The hyperfine ground state of a donor with 41 nuclei

A spin 1/2, S₁, has H = Σ A S₁·I (model values, MHz) with 1 × ³¹P (I = 1/2, A = 50), 2 × ²⁹Si (I = 1/2, A = 30), 4 × ²⁹Si (I = 1/2, A = 24), 4 × ²⁹Si (I = 1/2, A = 12), 6 × ²⁹Si (I = 1/2, A = 10) and 24 × ²⁹Si (I = 1/2, A = 5). Bound the lowest energy E₀.

Bounds are rounded outwards (lower ones down, upper ones up), term by term in the sums for δ. Errors come from the printed bounds.

E₀ is at least the sum of the minima of H's parts, and for spins a ≤ b a dot product lies between −a(b+1) and ab. Nucleus by nucleus, E₀ ≥ −50×(1/2)×(1/2 + 1) − 2×30×(1/2)×(1/2 + 1) − 4×24×(1/2)×(1/2 + 1) − 4×12×(1/2)×(1/2 + 1) − 6×10×(1/2)×(1/2 + 1) − 24×5×(1/2)×(1/2 + 1) = −325.5.

Call the groups' total spins S₂ to S₇. A star of bonds has no sign problem, so by Perron–Frobenius the ground state has each at its largest size, K = 1/2 for S₂, 2×1/2 = 1 for S₃, 4×1/2 = 2 for S₄, 4×1/2 = 2 for S₅, 6×1/2 = 3 for S₆ and 24×1/2 = 12 for S₇. Lieb–Mattis gives its total spin, S = |1/2 + 1 + 2 + 2 + 3 + 12 − 1/2| = 20. The collinear state gives E₀ ≤ −(1/2)×(50×1/2 + 30×1 + 24×2 + 12×2 + 10×3 + 5×12) = −108.5, and group by group E₀ ≥ −50×(1/2)×(1/2 + 1) − 30×(1/2)×(1 + 1) − 24×(1/2)×(2 + 1) − 12×(1/2)×(2 + 1) − 10×(1/2)×(3 + 1) − 5×(1/2)×(12 + 1) = −174.

Slice the couplings into nested layers, each with one coupling to a sum of spins S(…):
  20 S₁·S₂ ≥ −20×(1/2)×(1/2 + 1) = −15
  6 S₁·S(2,3) ≥ −6×(1/2)×(3/2 + 1) = −7.5
  12 S₁·S(2,3,4) ≥ −12×(1/2)×(7/2 + 1) = −27
  2 S₁·S(2,3,4,5) ≥ −2×(1/2)×(11/2 + 1) = −6.5
  5 S₁·S(2…6) ≥ −5×(1/2)×(17/2 + 1) = −23.75
  5 S₁·S(2…7) ≥ −5×(1/2)×(41/2 + 1) = −53.75
So E₀ ≥ −133.5.

For spin 1/2 and A > 0 the ground state has every group up and the central spin down, mixed with single flip-flops. Its energy is −ΣAK/2 − δ, where the secular equation reads δ = Σ A²K/(2ΣAK + 2δ − A). Here 2ΣAK = 434 and A²K = 50²×1/2 = 1250, 30²×1 = 900, 24²×2 = 1152, 12²×2 = 288, 10²×3 = 300, 5²×12 = 300. The right side falls with δ, so upper and lower bounds alternate, starting from half the largest A:
  δ ≤ 25 gives δ ≥ 1250/434 + 900/454 + 1152/460 + 288/472 + 300/474 + 300/479 ≥ 2.88 + 1.982 + 2.504 + 0.61 + 0.632 + 0.626 = 9.234
  δ ≥ 9.234 gives δ ≤ 1250/402.468 + 900/422.468 + 1152/428.468 + 288/440.468 + 300/442.468 + 300/447.468 ≤ 3.106 + 2.131 + 2.689 + 0.654 + 0.679 + 0.671 = 9.93
  δ ≤ 9.93 gives δ ≥ 1250/403.86 + 900/423.86 + 1152/429.86 + 288/441.86 + 300/443.86 + 300/448.86 ≥ 3.0951 + 2.1233 + 2.6799 + 0.6517 + 0.6758 + 0.6683 = 9.8941
  δ ≥ 9.8941 gives δ ≤ 1250/403.7882 + 900/423.7882 + 1152/429.7882 + 288/441.7882 + 300/443.7882 + 300/448.7882 ≤ 3.0957 + 2.1238 + 2.6804 + 0.6519 + 0.676 + 0.6685 = 9.8963
So E₀ ≥ −(434/4 + 9.8963) = −118.3963, and E₀ ≤ −118.3941.

From above, couple spins of sizes a and b to c (a ⊗ b → c), step by step. In a coupled state Sᵢ acts as gᵢS(X) (projection theorem), with g = 1 at first. Joining X to Y adds the energy G times the product S(X)·S(Y), where G = Σ A gᵢgⱼ over the bonds between them:
  Align S(2…6) to 17/2: g = 1/17 for spin 1/2, 2/17 for spin 1, 4/17 for spin 2 and 6/17 for spin 3.
  S₁ with S(2…6), 1/2 ⊗ 17/2 → 8: product (72 − 0.75 − 80.75)/2 = −4.75, G = 50×(1/17) + 30×(2/17) + 24×(4/17) + 12×(4/17) + 10×(6/17) = 314/17, energy −2983/34; g scales by (0.75 − 4.75)/72 = −1/18 and 19/18.
  S(1…6) with S₇, 8 ⊗ 12 → 20: product (420 − 72 − 156)/2 = 96, G = 5×(−1/18) = −5/18, energy −80/3.
So E₀ ≤ −2983/34 − 80/3 < −114.40, with S = 20.

Diagonalizing 7 states certifies −118.3961 ≤ E₀ ≤ −118.3960 MHz. Measured from the upper end, and relative to the 9.896 that it gains below the collinear state, the errors are 2093% for nuclei, 562% for groups, 153% for layers, <0.01% for δ's lower bound on E₀ and 40% for the coupled state. At total Sᶻ = 20, ⟨Sᶻ⟩ ≈ −0.455 for S₁, 0.485 for S₂, 0.990 for S₃, 1.988 for S₄, 1.997 for S₅, 2.997 for S₆ and 11.997 for S₇, which add up to it apart from rounding.